Lower bounds from spin-reflection positivity for a C₁₂H₈ non-Kekulé diradical with three squares in the Pariser–Parr–Pople model

The molecule is C₁₂H₈, with the SMILES [CH2]C([CH2])=CC1=C2C3=C(C=C3)C2=C1. Its 12 carbons, numbered in that order, have one π orbital each, and the 14 bonds are 1–2–3, 4–5–…–10, 11–12, 2–4, 5–12, 6–11, 7–10 and 8–11. The Hamiltonian is H = −t Σ hᵢⱼ + U Σ nᵢ↑nᵢ↓ + Σ Vᵢⱼ(nᵢ − 1)(nⱼ − 1), where hᵢⱼ = Σσ (c†ᵢσ cⱼσ + h.c.) hops along a bond. Here t = 2.4 eV and U = 11.26 eV. The geometry is idealized as flat, with bonds of 1.4 Å, regular rings, radial bonds from the rings and 120° angles in the chains; 1–2–4–5 and 2–4–5–6 are trans. The last sum has each pair of atoms once. At r Å apart, Vᵢⱼ is Ohno's form U/√(1 + (Ur/14.4)²) rounded to 0.01 eV, which at the shortest distances gives 7.59 eV at 1.40 Å, 6.11 eV at 1.98 Å and 5.25 eV at 2.425 Å.

E(M) is the lowest energy of this finite lattice model with 12 π electrons and Sᶻ = M, that is, with total spin at least M. We certify these energies and the spin gap.

Bounds are rounded outwards (lower ones down, upper ones up), unless marked ≈. Differences and percentages come from the printed numbers, and errors marked < are rounded up.

Atoms 1, 3, 4, 6, 8, 10 and 12 form one sublattice, against five in the other, and we start from half the difference, M = 1. Exchange particles and holes for the down spins, with a sign on one sublattice. A state becomes a 792×792 matrix W, indexed by the occupations a of seven up electrons and b of seven down holes. H acts as L(W) = TW + WT + D∘W, where T is the spinless hopping, ∘ multiplies entries, and D(a, b) = ½Σᵢⱼ Vᵢⱼ(aᵢ − bᵢ)(aⱼ − bⱼ) with Vᵢᵢ = 11.26 eV. Moving one electron from atom 1 to 2 costs D = 11.26 − 7.59 = 3.67 eV. The matrix V has no eigenvalue below 1.55 eV, so the cross term −a·Vb is minus a Gram matrix.

Replacing a Hermitian W by |W| can't raise that term and changes no other, so some lowest state has W₀ ⪰ 0 (Lieb). If W ≻ 0 and L(W) ⪰ eW, then E(1) tr(W₀W) = tr(W₀L(W)) ≥ e tr(W₀W). This matrix form of Barta's bound needs only 792×792 factorizations for 627,264 amplitudes. The Hückel levels are ±6.3802, ±4.6364, ±3.7202, ±1.7472, ±1.2423 and 0 (twice) eV. W = 1 has L(W) = 2T, so the lowest seven give e ≈ 2×(−17.7263) = −35.4526 eV. The best determinant found gives −24.01603 eV and a converged Lanczos vector −25.43585 eV. Errors below are measured from the latter, as shares of the correlation energy between the two, 1.41982 eV.

The matrix exp(−βT) is a projected spin-density-wave state, and multiplying its entries by exp(−gD), a Jastrow factor, keeps it positive (β and g are in 1/eV). With tr W² = 1 and δ = 10⁻⁷ added to the diagonal, the largest e and the Rayleigh quotient bracket E(1) (a dash is below −100):

β | g = 0 | g = 0.02 | g = 0.05 | g = 0.07 | g = 0.1
0.3 | [−44, −23.2] | [−28.7, −23.0] | [−27.5, −22.4] | [−27.8, −21.9] | [−28.4, −20.9]
0.5 | [–, −23.9] | [−77, −24.2] | [−29.2, −24.3] | [−26.7, −24.2] | [−27.3, −23.8]
0.7 | [–, −23.7] | [–, −24.2] | [−40, −24.74] | [−29.2, −24.82] | [−27.4, −24.64]
1.5 | [–, −23.0] | [–, −23.9] | [−69, −24.76] | [−50, −25.05] | [−41, −25.17]
3 | [–, −22.7] | [–, −23.7] | [–, −24.61] | [–, −24.95] | [–, −25.13]
10 | [–, −22.7] | [–, −23.6] | [–, −24.59] | [–, −24.93] | [–, −25.11]

The best lower bound here, at β = 0.5 and g = 0.07, errs by 89%, and the best upper bound, at β = 1.5 and g = 0.1, by 19%. The latter state's own lower bound is worse than that of W = 1. Lanczos vectors grown from W = 1 needn't be positive, so δ is tuned for their lower bounds.

steps | least eigenvalue of W | δ | E(1) ≥ | error | E(1) ≤ | error
4 | −0.03 | 0.1 | −30.53 | 359% | −20.802 | 326%
8 | −0.01 | 0.03 | −27.06 | 114% | −24.528 | 64%
12 | −0.01 | 0.3 | −30.08 | 327% | −25.232 | 14%
16 | −0.004 | 0.1 | −31.25 | 409% | −25.408 | 2.0%
24 | −3×10⁻⁴ | 0.001 | −28.35 | 205% | −25.43534 | 0.036%
32 | −4×10⁻⁵ | 3×10⁻⁴ | −27.34 | 134% | −25.43583 | 0.0014%
48 | −2×10⁻⁶ | 10⁻⁵ | −25.56 | 8.7% | −25.43585 | <0.0008%

After 128 Lanczos steps, W's eigenvalues begin 0.902, 0.225, 0.179, 0.144 and 0.134, and 12 of the 792 are below 10⁻⁷. With δ = 10⁻⁹ it proves −25.43586 ≤ E(1) ≤ −25.43585 eV, in 7.1 s. Other sectors go the same way.

M | size of W | free electrons | E(M) ≥ | E(M) ≤ | E(M) − E(M − 1)
0 | 924 | −35.4526 | −25.4359 | −25.4358 | –
1 | 792 | −35.4526 | −25.4359 | −25.4358 | [−0.0001, 0.0001]
2 | 495 | −32.9680 | −23.7391 | −23.7390 | [1.6967, 1.6969]
3 | 220 | −29.4736 | −21.2409 | −21.2408 | [2.4981, 2.4983]
4 | 66 | −22.0332 | −15.5572 | −15.5571 | [5.6836, 5.6838]
5 | 12 | −12.7604 | −9.0868 | −9.0867 | [6.4703, 6.4705]
6 | 1 | 0.0000 | 0.0000 | 0.0000 | [9.0867, 9.0868]

So E(1) belongs to a triplet, no state lies more than 0.0001 eV below it, and the lowest state of higher spin is 1.6967 to 1.6969 eV above it, against 2.4846 eV for free electrons.